Pairing of 7 active electrons in shells of a circular disc: quasi-spin bounds

Above 14 frozen levels, the model keeps five levels at ε = 0, 1.2, 1.6, 2.6, 2.9 (in model units), with room for 2, 2, 1, 2, 2 time-reversed pairs. Of the 7 electrons, one in level 1 stays unpaired (seniority 1), and its fixed energy 0 is left out. With p_j pairs in level j, and S₊ = Σ S_j₊ creating a pair in any state,
H = 2.4 p₂ + 3.2 p₃ + 5.2 p₄ + 5.8 p₅ − G S₊S₋, G = 1.
Bound the lowest energy E in this sector.

After allowing for any numerical error, bounds are rounded outwards (lower ones down, upper ones up), and the terms that go into them to the safe side. Gaps come from the printed numbers, unless stated otherwise.

Blocking leaves Ω = 1, 2, 1, 2, 2 places for 3 pairs. The levels are quasi-spins 1/2, 1, 1/2, 1, 1, with S_j₊S_j₋ = p_j(Ω_j − p_j + 1). The Fermi sea p = (1, 2, 0, 0, 0) gives E ≤ 4.8 − 1·(1·1 + 2·1) = 1.8. The total quasi-spin is ≤ 4, so its Casimir gives S₊S₋ ≤ 3·6 = 18 and E ≥ 4.8 − 1·18 = −13.2. The state φ that attains 18 fills each level to 3/8, and has energy (3/8)·30 − 18 ≤ −6.75.

Cauchy–Schwarz. With weights w = 0.21, 0.27, 0.13, 0.2, 0.19 of sum 1, S₊S₋ ≤ Σ S_j₊S_j₋/w_j, so H ≥ Σ f_j(p_j) with convex f_j:
f₁ = −(1/0.21) p(2 − p), increments −4.76
f₂ = 2.4 p − (1/0.27) p(3 − p), increments −5.01, 2.40
f₃ = 3.2 p − (1/0.13) p(2 − p), increments −4.49
f₄ = 5.2 p − (1/0.2) p(3 − p), increments −4.80, 5.20
f₅ = 5.8 p − (1/0.19) p(3 − p), increments −4.73, 5.80
The 3 smallest increments end at −4.76 (next: −4.73) and give p = (1, 1, 0, 1, 0), so E ≥ −4.762 − 5.008 + 0 − 4.8 + 0 ≥ −14.57.

Pair vibrations (RPA). Close the lowest level, with one pair and energy 0. Let b = S_j₋/√Ω_j above and S_j₊/√Ω_j below. Then b†b is at most the number of excitations and [b, b†] ≤ 1, so Bogoliubov's sum of squares for true bosons, if stable, still bounds H from below. Give the bosons the coupling 0.21, and bound the other 0.79 of G by the Casimir. The modes solve
1/z + 2/(2.4 − z) + 1/(3.2 − z) + 2/(5.2 − z) + 2/(5.8 − z) = 1/0.21.
At z = 1.594 the left side is at most 0.6274 + 2.4814 + 0.6227 + 0.5547 + 0.4756 < 1/0.21, so this chemical potential is stable, and the root below that is ≤ 0.38. Its shift from the closed level gives the zero-point energy, and the two extra pairs count at the chemical potential, so E ≥ 0 + 2·1.594 − (0.38 − 0) − 0.79·18 ≥ −11.42.

Two-level pieces. Write H as a sum of four pieces, each with one step of the spectrum and a share of G, so that E is at least the sum of their minima. With q pairs above level k, a piece is tridiagonal in q, for two quasi-spins that Perron–Frobenius makes maximal.
k | piece | quasi-spins | q | lowest ≥
1 | 2.4 q − 0.32 S₊S₋ | 1/2, 7/2 | 2 to 3 | −0.001
2 | 0.8 q − 0.17 S₊S₋ | 3/2, 5/2 | 0 to 3 | −1.807
3 | 2 q − 0.42 S₊S₋ | 2, 2 | 0 to 3 | −5.194
4 | 0.6 q − 0.09 S₊S₋ | 3, 1 | 0 to 2 | −1.335
Piece 1 has diagonal (0.64, 2.4) and off-diagonal −0.32·(√15). Shifted by 0.001, its pivots are 0.641, 0.0047 > 0.
Piece 2 has diagonal (−0.51, −0.73, −0.27, 0.87) and off-diagonal −0.17·(√15, √32, √27). Shifted by 1.807, its pivots are 1.30, 0.743, 0.292, 0.0041 > 0.
Piece 4 has diagonal (−1.08, −0.48, 0.48) and off-diagonal −0.09·(√24, √20). Shifted by 1.335, its pivots are 0.255, 0.0926, 0.066 > 0.
Summing all four, E ≥ −8.34.

Barta. No off-diagonal element of H is positive, so E is at least the least local energy Hψ/ψ of any ψ > 0. With the amplitude Π x_j^p_j on each placement of the 3 pairs, Hψ/ψ = Σ 2ε_j p_j − G[3 + (Σ p_j/x_j)(Σ (Ω_j − p_j) x_j)]. For x = 1, 0.707, 0.626, 0.505, 0.476, the five lowest of the 22 fillings p and the highest are
(0, 0, 0, 1, 2): 16.8 − 1·(3 + 6.1819·3.545) ≥ −8.115
(0, 0, 0, 2, 1): 16.2 − 1·(3 + 6.0613·3.516) ≥ −8.112
(0, 2, 1, 0, 0): 8 − 1·(3 + 4.4263·2.962) ≥ −8.111
(1, 2, 0, 0, 0): 4.8 − 1·(3 + 3.8289·2.588) ≥ −8.110
(0, 0, 1, 2, 0): 13.6 − 1·(3 + 5.5579·3.366) ≥ −8.108
(1, 0, 0, 0, 2): 11.6 − 1·(3 + 5.2017·3.05) ≥ −7.266
So E ≥ −8.115.

The projected BCS state (S₁₊ + 0.73 S₂₊ + 0.66 S₃₊ + 0.51 S₄₊ + 0.48 S₅₊)³|blocked⟩/3! has a squared norm of about 4.04, the t³ coefficient of (1 + t) (1 + 0.5329 t)² (1 + 0.4356 t) (1 + 0.2601 t)² (1 + 0.2304 t)². It has ⟨p⟩ ≈ 0.639, 0.921, 0.403, 0.544, 0.492 and, from unrounded values, Σ 2ε_j⟨p_j⟩ ≤ 9.18591 and ⟨S₊S₋⟩ ≥ 16.97831, so E ≤ 9.18591 − 1·16.97831 ≤ −7.7924. Barta's least and greatest local energies Hψ/ψ for a converged ψ > 0 (22 components, 20 ms) give −7.7943 ≤ E ≤ −7.7942, with ⟨p⟩ ≈ 0.639, 0.926, 0.401, 0.546, 0.487. That upper bound is a gain of 9.5942 on the sea, of which this projected state misses 0.019%.

The column G = 1 gives the gap from each lower bound above to −7.7942, as a share of that gain. The other two use their own gains, and retuned, unrounded bounds.
method | G = 0.25 | G = 1 | G = 4 | time
Casimir | 430% | 56% | 12% | <1 ms
Cauchy–Schwarz | 254% | 71% | 45% | 60 ms
bosons | 177% | 38% | 8.2% | 0.1 s
two-level pieces | 72% | 5.7% | 0.27% | 50 ms
Barta | 44% | 3.3% | 0.15% | 20 ms